Moment hierarchy for a Kitaev–Γ-type model on a three-coordinated trigonal net, K = (1, 1, 1), Γ = 0.2

Spins 1/2 with Pauli matrices σ = (X, Y, Z) sit on an infinite three-coordinated trigonal net. Its 3D cell has six sites (A1 to A6), and A6(0,0,−1) is A6 shifted by (0,0,−1) cells. Each cell's nine bonds form three symmetry classes:
class 1, K₁ = 1: x-bonds A1–A6, A2–A3, A4–A5 (making dimers)
class 2, K₂ = 1: y-bonds A1–A2, A3–A4, A5–A6(0,0,−1) (making dimers)
class 3, K₃ = 1: z-bonds A1–A2(−1,−1,−1), A3–A4(1,0,0), A5–A6(0,1,−1) (making dimers)
H = Σ K σᵞᵢσᵞⱼ + Γ Σ (σᵅᵢσᵝⱼ + σᵝᵢσᵅⱼ) counts each bond once, with Γ = 0.2. Here γ is the bond's own axis, and α and β are the other two. Bound the ground-state energy per site, e.

Bounds and proved ranges are rounded outwards (lower ends down, upper ends up), and a tiny safety margin can shift even round values. Gaps and percentages come from the printed numbers.

Let k₁, k₂, k₃ be the means of ⟨σᵞσᵞ⟩ over each class and g₁, g₂, g₃ those of ⟨σᵅσᵝ + σᵝσᵅ⟩ over each class. Then e = 0.5 k₁ + 0.5 k₂ + 0.5 k₃ + 0.1 g₁ + 0.1 g₂ + 0.1 g₃. One bond is diagonal in Bell states, with levels −1, −1, 0.6, 1.4. Term by term, e ≥ −(3/2) × 1 = −1.5000.

Any state bounds e from above. These repeat a unit along the given cell vectors, perhaps with commuting or disjoint gates on top, so that interval arithmetic can evaluate them on the infinite lattice.
optimized unit | repeated by | e ≤
six unentangled spins | (1,0,0) (0,1,0) (0,0,1) | −0.7 + 10⁻⁶
six spins with 9 commuting gates exp(−iθSᶻSᶻ), one a bond, in local axes | (1,0,0) (0,1,0) (0,0,1) | −0.8027
one 16-site and one 8-site cluster | (1,1,2) (1,−1,0) (0,1,−1) | −0.7873
one 12-site cluster joined by three 4-site gates | (1,2,1) (1,0,0) (0,0,1) | −0.8172

The matrix ⟨P†Q⟩ over any list of operators is positive semidefinite in every state. A ground state averaged over symmetries keeps its energy, so entries can be equated under translations and 6 point operations, and many vanish or coincide by spin symmetries and time reversal. Optimizing over the remaining entries, or moments, is a semidefinite program, whose dual certificate is verified in interval arithmetic. The list is centred on A1, with 1 included, and reach is the sum of an operator's sites' distances from the centre, in bonds. For example, with A1, A6, A2, A2(−1,−1,−1) as sites 0 to 3, the matrix's real part includes
P \ Q | X₀ | X₁ | Y₃ | iZ₀Y₂ | iZ₀Z₁
X₀ | 1 | k₁ | (1/2)g₃ | k₂ | (1/2)g₁
X₁ | k₁ | 1 | ⟨X₁Y₃⟩ | 0 | (1/2)g₁
Y₃ | (1/2)g₃ | ⟨X₁Y₃⟩ | 1 | 0 | 0
iZ₀Y₂ | k₂ | 0 | 0 | 1 | ⟨Z₁Y₂⟩
iZ₀Z₁ | (1/2)g₁ | (1/2)g₁ | 0 | ⟨Z₁Y₂⟩ | 1

rung | operators added (how many) | moments | e ≥ | relative gap to −0.8172 | seconds
1 | X, Y, Z to reach 1 (12); H's own bond strings to reach 1 (9) | 15 | −0.9713 | 19% | <0.1
2 | X, Y, Z to reach 2 (30); H's own bond strings to reach 3 (27) | 243 | −0.9713 | 19% | <0.1
3 | other Pauli strings on bonds to reach 3 (54) | 465 | −0.9148 | 12% | <0.1
4 | products of spins two steps apart to reach 2 (81) | 1242 | −0.9023 | 10% | 0.4
5 | three-spin products to reach 3 (243) | 1242 | −0.8726 | 6.8% | 0.4
6 | H's own bond strings to reach 5 (63); other Pauli strings on bonds to reach 5 (126) | 4044 | −0.8678 | 6.2% | 11
Three-spin products live on connected triples.

Starting from rung 5's −0.8726, each group of operators is either dropped or extended by one shell, and the extensions' gains were used to choose rung 6:
operators | e ≥ if dropped | next reach (how many) | moments | e ≥ if extended
X, Y, Z | −0.8726 | 3 (66) | 2712 | −0.8719
H's own bond strings | −0.8726 | 5 (63) | 2448 | −0.8713
other Pauli strings on bonds | −0.8726 | 5 (126) | 2838 | −0.8680
products of spins two steps apart | −0.8731 | not run | – | –
three-spin products | −0.9023 | not run | – | –
Dropping three-spin products costs most, 0.0297 or 54% of that rung's gap. Of the extensions that were run, that of other Pauli strings on bonds gains most, 0.0046 or 8.3% of that rung's gap. Adding other Pauli strings on bonds gained 0.0565 at first, but none of that is lost by dropping them now.

Rung 6 raises the −1.5000 found by hand to −0.8678, with a separate certificate that isn't printed. So −0.8678 ≤ e ≤ −0.8172, which is 0.1172 to 0.1678 below the unentangled state's −0.7. Diagonalizing 12 sites with periods (1,1,0) (1,0,1) (0,1,1) gives an uncertified −0.8460. Minimizing and maximizing a mean under rung 5 and e ≤ −0.8172 bounds it too.
symmetry-averaged mean | rung 6, uncertified | best trial state | proved range
k₁ | −0.519 | −0.480 | −0.786 to −0.176
k₂ | −0.519 | −0.465 | −0.786 to −0.176
k₃ | −0.519 | −0.464 | not run
g₁ | −0.298 | −0.374 | not run
g₂ | −0.298 | −0.379 | not run
g₃ | −0.298 | −0.374 | −0.757 to 0.276

At other values of Γ, rung 5 and a state with commuting gates, its repeating unit and angles chosen afresh for each row, give these bounds, beside some of the rung's uncertified means:
Γ | e ≥ | e ≤ | relative gap | g₁ | g₂ | g₃
−0.4 | −0.9863 | −0.9287 | 6.2% | 0.44 | 0.44 | 0.44
−0.2 | −0.8726 | −0.8009 | 9.0% | 0.30 | 0.30 | 0.30
0 | −0.8204 | −0.7204 | 14% | 0.00 | 0.00 | 0.00
0.4 | −0.9863 | −0.9480 | 4.0% | −0.44 | −0.44 | −0.44
0.6 | −1.1348 | −1.1179 | 1.5% | −0.54 | −0.54 | −0.54
1 | −1.5001 | −1.4999 | 0.013% | −0.67 | −0.67 | −0.67